Ising frustrated two-leg ladder, with J₁, J₂, J₃, J₄ and h

Each cell of an infinite frustrated two-leg ladder has spins a and b, each ±1. A prime marks a spin of the previous cell, and a double prime one of the cell before that. The energy is the sum over cells of w = J₁ab + J₂(aa′ + bb′) + J₃(ab′ + ba′) + J₄(aa″ + bb″) − h(a + b). Bound the least energy per cell, E₀, over all sequences, for (J₁, J₂, J₃, J₄, h) = (8, 1, 5, 3, 15), (2, 4, 2, 3, 8) and (1, 1, 2, 2, 5).

Write a cell (a, b) as U = ++, X = +−, Y = −+ or D = −−. A sequence is a walk v → v′ on 16 states, the last two cells, and w(x) is the cost of appending x. For any function u, u(v′) − u(v) telescopes, so E₀ ≥ min [w + u(v′) − u(v)] over all steps. Any cycle's mean cost is an upper bound, and the best u reaches the minimum mean cycle.

For (8, 1, 5, 3, 15), no step is cheaper than appending U to DD, so E₀ ≥ 8 − 2 − 10 − 6 − 30 = −40. Howard's policy iteration chooses one step p from each state, at first the cheapest. It keeps the best cycle, reroutes the states that miss it, and solves u(v) = w − (cycle mean) + u(v′) along p. The next round takes the steps of least w + u(v′). The table gives each round's p, after rerouting, and its u.

v | w(U) | w(X) | w(Y) | w(D) | p₁ | u₁ | p₂ | u₂ | p₃ | u₃
UU | −4 | −8 | −8 | 20 | X | 7 | X | 28/3 | X | 28/3
UX | −16 | −16 | 0 | 32 | U | 0 | X | 0 | X | 0
UY | −16 | 0 | −16 | 32 | U | 0 | Y | 0 | Y | 0
UD | −28 | −8 | −8 | 44 | U | −7 | U | 0 | U | −4/3
XU | −10 | −2 | −14 | 26 | Y | 1 | Y | 10/3 | Y | 10/3
XX | −22 | −10 | −6 | 38 | U | −6 | U | −4/3 | U | −4/3
XY | −22 | 6 | −22 | 38 | U | −6 | Y | −6 | Y | −6
XD | −34 | −2 | −14 | 50 | U | −13 | U | −6 | U | −22/3
YU | −10 | −14 | −2 | 26 | X | 1 | X | 10/3 | X | 10/3
YX | −22 | −22 | 6 | 38 | U | −6 | X | −6 | X | −6
YY | −22 | −6 | −10 | 38 | U | −6 | U | −4/3 | U | −4/3
YD | −34 | −14 | −2 | 50 | U | −13 | U | −6 | U | −22/3
DU | −16 | −8 | −8 | 32 | U | 6 | U | 32/3 | X | 28/3
DX | −28 | −16 | 0 | 44 | U | −12 | U | −22/3 | U | −22/3
DY | −28 | 0 | −16 | 44 | U | −12 | U | −22/3 | U | −22/3
DD | −40 | −8 | −8 | 56 | U | −19 | U | −12 | U | −40/3

Gaps are relative to the full range of the energy per cell, from the minimum to the maximum mean cycle, 220/3.
Round 1: repeating (UYUX) gives E₀ ≤ −15. A worst step, UX → XX, gives E₀ ≥ −16 − 6 = −22, a gap of 9.5%.
Round 2: repeating (XUYYUX) gives E₀ ≤ −52/3. A worst step, DU → UX, gives E₀ ≥ −8 − 32/3 = −56/3, a gap of 1.8%.
Round 3: repeating (XUYYUX) gives E₀ ≤ −52/3. Take u = u₃. Then no excess Δ = w + u(v′) − u(v) + 52/3 is negative:

v | u | Δ(U) | Δ(X) | Δ(Y) | Δ(D)
UU | 28/3 | 40/3 | 0 | 0 | 80/3
UX | 0 | 14/3 | 0 | 34/3 | 42
UY | 0 | 14/3 | 34/3 | 0 | 42
UD | −4/3 | 0 | 10/3 | 10/3 | 148/3
XU | 10/3 | 40/3 | 12 | 0 | 116/3
XX | −4/3 | 0 | 22/3 | 20/3 | 148/3
XY | −6 | 14/3 | 70/3 | 0 | 54
XD | −22/3 | 0 | 46/3 | 10/3 | 184/3
YU | 10/3 | 40/3 | 0 | 12 | 116/3
YX | −6 | 14/3 | 0 | 70/3 | 54
YY | −4/3 | 0 | 20/3 | 22/3 | 148/3
YD | −22/3 | 0 | 10/3 | 46/3 | 184/3
DU | 28/3 | 4/3 | 0 | 0 | 116/3
DX | −22/3 | 0 | 22/3 | 56/3 | 184/3
DY | −22/3 | 0 | 56/3 | 22/3 | 184/3
DD | −40/3 | 0 | 46/3 | 46/3 | 220/3

Δ vanishes along YY → YU → UX → XX → XU → UY → YY, which repeats (UXXUYY), so E₀ = (2J₂ − J₁ − 2J₃ − 2J₄ − 2h)/3 = −52/3. No other cycle ties. A cheapest fault, …(UXXUYY) UXUYY (UXXUYY)…, pays 14/3 on UX → XU. Now vary h ≥ 0 alone. As E₀ is concave, certificates at the crossings and limits (not shown) prove the whole table.

a ground state | E₀ | range
(XXYY) | −14 | 0 ≤ h ≤ 10
(UXXUYY) | (−22 − 2h)/3 | 10 ≤ h ≤ 22
(UXUY) | −h | 22 ≤ h ≤ 26
(U) | 26 − 2h | h ≥ 26

For (2, 4, 2, 3, 8), no step is cheaper than appending U to DD, so E₀ ≥ 2 − 8 − 4 − 6 − 16 = −32.

v | w(U) | w(X) | w(Y) | w(D) | p₁ | u₁ | p₂ | u₂ | p₃ | u₃ | p₄ | u₄ | p₅ | u₅
UU | 4 | −2 | −2 | 0 | X | 6 | D | 0 | D | 0 | D | 0 | D | 0
UX | −8 | 2 | −6 | 12 | U | 0 | D | 6 | D | 6 | Y | 14/3 | Y | 14/3
UY | −8 | −6 | 2 | 12 | U | 0 | X | 26/3 | D | 6 | D | 6 | X | 14/3
UD | −20 | −2 | −2 | 24 | U | −6 | U | −28/3 | U | −28/3 | U | −28/3 | U | −28/3
XU | −2 | 4 | −8 | 6 | Y | 0 | Y | 10 | D | 6 | D | 6 | D | 6
XX | −14 | 8 | −12 | 18 | U | −6 | Y | 0 | Y | −4/3 | Y | −4/3 | Y | −4/3
XY | −14 | 0 | −4 | 18 | U | −6 | U | 8/3 | U | 4/3 | U | 4/3 | U | 4/3
XD | −26 | 4 | −8 | 30 | U | −12 | U | −46/3 | U | −46/3 | U | −46/3 | U | −46/3
YU | −2 | −8 | 4 | 6 | X | 0 | X | 22/3 | D | 6 | D | 6 | D | 6
YX | −14 | −4 | 0 | 18 | U | −6 | X | 16/3 | X | 4 | U | 4/3 | U | 4/3
YY | −14 | −12 | 8 | 18 | U | −6 | U | 8/3 | U | 4/3 | U | 4/3 | X | −4/3
YD | −26 | −8 | 4 | 30 | U | −12 | U | −46/3 | U | −46/3 | U | −46/3 | U | −46/3
DU | −8 | −2 | −2 | 12 | U | 6 | U | 4/3 | U | 4/3 | U | 4/3 | U | 4/3
DX | −20 | 2 | −6 | 24 | U | −12 | U | −2/3 | U | −14/3 | U | −14/3 | U | −14/3
DY | −20 | −6 | 2 | 24 | U | −12 | U | −10/3 | U | −14/3 | U | −14/3 | U | −14/3
DD | −32 | −2 | −2 | 36 | U | −18 | U | −64/3 | U | −64/3 | U | −64/3 | U | −64/3

Gaps are relative to the full range, 136/3.
Round 1: repeating (UYUX) gives E₀ ≤ −8. A worst step, UU → UD, gives E₀ ≥ −6 − 6 = −12, a gap of 8.8%.
Round 2: repeating (DUU) gives E₀ ≤ −28/3. The worst step, XU → UD, gives E₀ ≥ 6 − 28/3 − 10 = −40/3, a gap of 8.8%.
Round 3: repeating (DUU) gives E₀ ≤ −28/3. The worst step, YX → XU, gives E₀ ≥ −14 + 6 − 4 = −12, a gap of 5.9%.
Round 4: repeating (DUU) gives E₀ ≤ −28/3. The worst step, YY → YX, gives E₀ ≥ −12 + 4/3 − 4/3 = −12, a gap of 5.9%.
Round 5: repeating (DUU) gives E₀ ≤ −28/3. Take u = u₅. Then no excess Δ = w + u(v′) − u(v) + 28/3 is negative:

v | u | Δ(U) | Δ(X) | Δ(Y) | Δ(D)
UU | 0 | 40/3 | 12 | 12 | 0
UX | 14/3 | 8/3 | 16/3 | 0 | 4/3
UY | 14/3 | 8/3 | 0 | 16/3 | 4/3
UD | −28/3 | 0 | 12 | 12 | 64/3
XU | 6 | 4/3 | 12 | 0 | 0
XX | −4/3 | 8/3 | 52/3 | 0 | 40/3
XY | 4/3 | 0 | 28/3 | 8/3 | 32/3
XD | −46/3 | 0 | 24 | 12 | 100/3
YU | 6 | 4/3 | 0 | 12 | 0
YX | 4/3 | 0 | 8/3 | 28/3 | 32/3
YY | −4/3 | 8/3 | 0 | 52/3 | 40/3
YD | −46/3 | 0 | 12 | 24 | 100/3
DU | 4/3 | 0 | 32/3 | 32/3 | 32/3
DX | −14/3 | 0 | 44/3 | 28/3 | 68/3
DY | −14/3 | 0 | 28/3 | 44/3 | 68/3
DD | −64/3 | 0 | 24 | 24 | 136/3

Δ vanishes along UD → DU → UU → UD, which repeats (UUD), so E₀ = (3J₁ − 2J₂ − 2J₃ − 2J₄ − 2h)/3 = −28/3. The only other such cycles, (UXY) and (UYX), share no state with it or each other, so there is no residual entropy. Now vary J₃ alone.

a ground state | E₀ | range
(XY) | 2J₃ − 4 | J₃ ≤ −5
(UXY) | (2J₃ − 32)/3 | −5 ≤ J₃ ≤ 2
(UUD) | (−24 − 2J₃)/3 | 2 ≤ J₃ ≤ 6
(UD) | −2J₃ | J₃ ≥ 6

For (1, 1, 2, 2, 5), no step is cheaper than appending U to DD, so E₀ ≥ 1 − 2 − 4 − 4 − 10 = −19.

v | w(U) | w(X) | w(Y) | w(D) | p₁ | u₁ | p₂ | u₂
UU | 1 | −1 | −1 | 1 | X | 4 | D | 0
UX | −5 | −3 | 1 | 7 | U | 0 | D | 2
UY | −5 | 1 | −3 | 7 | U | 0 | Y | 2
UD | −11 | −1 | −1 | 13 | U | −4 | U | −20/3
XU | −3 | 3 | −5 | 5 | Y | 0 | Y | 8/3
XX | −9 | 1 | −3 | 11 | U | −4 | U | −2/3
XY | −9 | 5 | −7 | 11 | U | −4 | Y | −2
XD | −15 | 3 | −5 | 17 | U | −8 | U | −32/3
YU | −3 | −5 | 3 | 5 | X | 0 | X | 8/3
YX | −9 | −7 | 5 | 11 | U | −4 | X | −2
YY | −9 | −3 | 1 | 11 | U | −4 | U | −2/3
YD | −15 | −5 | 3 | 17 | U | −8 | U | −32/3
DU | −7 | −1 | −1 | 9 | U | 2 | U | −4/3
DX | −13 | −3 | 1 | 15 | U | −8 | U | −14/3
DY | −13 | 1 | −3 | 15 | U | −8 | U | −14/3
DD | −19 | −1 | −1 | 21 | U | −12 | U | −44/3

Gaps are relative to the full range, 80/3.
Round 1: repeating (UYUX) gives E₀ ≤ −5. A worst step, UU → UD, gives E₀ ≥ 1 − 4 − 4 = −7, a gap of 7.5%.
Round 2: repeating (DUU) gives E₀ ≤ −17/3. Take u = u₂. Then no excess Δ = w + u(v′) − u(v) + 17/3 is negative:

v | u | Δ(U) | Δ(X) | Δ(Y) | Δ(D)
UU | 0 | 20/3 | 20/3 | 20/3 | 0
UX | 2 | 4/3 | 0 | 8/3 | 0
UY | 2 | 4/3 | 8/3 | 0 | 0
UD | −20/3 | 0 | 20/3 | 20/3 | 32/3
XU | 8/3 | 0 | 8 | 0 | 4/3
XX | −2/3 | 0 | 20/3 | 4/3 | 20/3
XY | −2 | 4/3 | 32/3 | 0 | 8
XD | −32/3 | 0 | 44/3 | 20/3 | 56/3
YU | 8/3 | 0 | 0 | 8 | 4/3
YX | −2 | 4/3 | 0 | 32/3 | 8
YY | −2/3 | 0 | 4/3 | 20/3 | 20/3
YD | −32/3 | 0 | 20/3 | 44/3 | 56/3
DU | −4/3 | 0 | 8 | 8 | 28/3
DX | −14/3 | 0 | 20/3 | 28/3 | 44/3
DY | −14/3 | 0 | 28/3 | 20/3 | 44/3
DD | −44/3 | 0 | 44/3 | 44/3 | 80/3

Δ vanishes along UD → DU → UU → UD, which repeats (UUD), so E₀ = (3J₁ − 2J₂ − 2J₃ − 2J₄ − 2h)/3 = −17/3. The only other such cycle, (UXXUYY), shares no state with it, so there is no residual entropy. Now vary h ≥ 0 alone.

a ground state | E₀ | range
(XXYY) | −5 | 0 ≤ h ≤ 4
(UUD) | (−7 − 2h)/3 | 4 ≤ h ≤ 7
(UXUY) | −h | 7 ≤ h ≤ 11
(U) | 11 − 2h | h ≥ 11